Electron capture from hydrogen (n = 2) into Si¹³⁺ (n = 19)

An electron in ℝ³ has H = −½Δ − 14/r_A − 1/r_B in atomic units, with A and B fixed R apart. In ξ = (r_A+r_B)/R and η = (r_B−r_A)/R, the level 19xπ of SiH¹⁴⁺ has axial angular momentum m = 1, no node in ξ and 17 nodes in η, and 20yπ has one more in η (the names are those of the united atom). How close do their energies E come for 75 ≤ R ≤ 100?

Bounds are rounded outwards (lower ones down, upper ones up). Percentages and the tables' bounds on the gap come from the printed numbers.

A's n = 19 parabolic state with n₁ = 0, n₂ = 17 has E ≈ −0.2715 − 1/R − 969/(28R²) − 1265/R³, and B's n = 2 state with n₂ = 0 has E ≈ −1/8 − 14/R + 84/R³. To order 1/R these uncertified curves meet at 13/(423/2888) = 88.8, and with all their terms at 84.7. Their combinations have 17 + 0 = 17 or 18 nodes in η.

With E = −2p²/R², 2r_Ar_B(H−E) is the sum of X = −∂(ξ²−1)∂ + 1/(ξ²−1) + p²(ξ²−1) − 15Rξ on ξ > 1 and Y = −∂(1−η²)∂ + 1/(1−η²) + p²(1−η²) − 13Rη on |η| < 1. Both levels use X's lowest eigenvalue α, with Y's 18th or 19th β. Those never coincide, so 19xπ and 20yπ can't cross. As α + β grows with p and vanishes at a level, the level is above a trial energy exactly when α + β > 0 there. On Laguerre and Legendre series, X and Y are diagonal plus a sum of squares. Dropping the squares beyond a cut gives exact floors under α and β, and zeroing the coefficients beyond it gives ceilings.
At R = 83.7252 and p = 32.0126, 19xπ has α ≤ −1172.1363 and β ≤ 1172.1354, so α + β ≤ −0.0009, and 20yπ has α ≥ −1172.1364 and β ≥ 1172.1389, so α + β ≥ 0.0025. In Y, 1025(1−η²) − 1088η crests at η = −0.53 with the value 1313.7, 141.6 above 19xπ's β ≈ 1172.1, so the electron has to tunnel from B to A.

At 83.7252, cuts at N Laguerre and L Legendre terms give:
N | L | 19xπ | 20yπ | apart by at least | time
4 | 45 | [−0.327, −0.292] | [−0.307, −0.286] | overlap | 50 ms
4 | 49 | [−0.2944, −0.2923] | [−0.2926, −0.2918] | overlap | 50 ms
4 | 53 | [−0.29258, −0.29238] | [−0.29246, −0.29237] | overlap | 60 ms
5 | 57 | [−0.2923903, −0.2923887] | [−0.2923874, −0.2923862] | 0.0000013 | 60 ms
6 | 57 | [−0.29238886, −0.29238877] | [−0.29238635, −0.29238626] | 0.00000242 | 60 ms
7 | 61 | [−0.29238880, −0.29238879] | [−0.29238629, −0.29238628] | 0.0000025 | 60 ms

From 75 to 100 the two trade places. The last column has each one's probability (uncertified) of being on B's side of the crest in Y's potential.
R | 19xπ | 20yπ | gap ≤ | on B
75 | [−0.312, −0.311] | [−0.298, −0.297] | 0.015 | >0.99, <0.01
83.72 | [−0.2923982, −0.2923981] | [−0.2923898, −0.2923897] | 8.5×10⁻⁶ | 0.98, 0.02
83.724 | [−0.2923906, −0.2923905] | [−0.2923875, −0.2923874] | 3.2×10⁻⁶ | 0.80, 0.20
83.7252 | [−0.292388791, −0.292388790] | [−0.292386282, −0.292386281] | 2.51×10⁻⁶ | 0.50, 0.50
83.7265 | [−0.2923876, −0.2923875] | [−0.2923844, −0.2923843] | 3.3×10⁻⁶ | 0.19, 0.81
83.73 | [−0.2923856, −0.2923855] | [−0.2923777, −0.2923776] | 8.0×10⁻⁶ | 0.03, 0.97
100 | [−0.287, −0.286] | [−0.266, −0.265] | 0.022 | <0.01, >0.99

A table says nothing between its rows, but the product RE falls as R grows, by the virial theorem. So on a stretch [x, y] the gap is at least (y × 20yπ's floor at y − x × 19xπ's ceiling at x)/y. For instance,
on [93.4, 100], (93.4×0.288 − 100×0.266)/100 ≥ 0.00299;
on [89.5, 93.4], (89.5×0.29 − 93.4×0.275)/93.4 ≥ 0.00289;
on [87.2, 89.5], (87.2×0.2909 − 89.5×0.2816)/89.5 ≥ 0.00182;
on [83.72538, 83.72574], (83.72538×0.2923885 − 83.72574×0.2923856)/83.72574 ≥ 1.64×10⁻⁶;
on [83.72504, 83.72538], (83.72504×0.2923889 − 83.72538×0.2923861)/83.72538 ≥ 1.61×10⁻⁶;
on [83.72467, 83.72504], (83.72467×0.2923895 − 83.72504×0.2923865)/83.72504 ≥ 1.70×10⁻⁶;
on [76.1, 79.5], (76.1×0.3092 − 79.5×0.2946)/79.5 ≥ 0.00137;
on [75, 76.1], (75×0.311 − 76.1×0.297)/76.1 ≥ 0.00950.
42 stretches prove a gap of at least 1.50×10⁻⁶, 59 stretches (4.2 s) prove 2.30×10⁻⁶, and 97 stretches (7.5 s) prove 2.47×10⁻⁶. So the least gap is in [2.47×10⁻⁶, 2.51×10⁻⁶], which fixes it to 1.6%; its top end is 0.0020% of hydrogen's n = 2 binding energy.

The slopes of the two series differ by 13/R² − 69.2/R³ − 4048/R⁴ = 0.00166 at R = 83.7. With that, Landau–Zener theory (no bound) gives even odds of capture in one passage at the radial speed π(2.51×10⁻⁶)²/(2 ln 2 × 0.00166) = 8.6×10⁻⁹.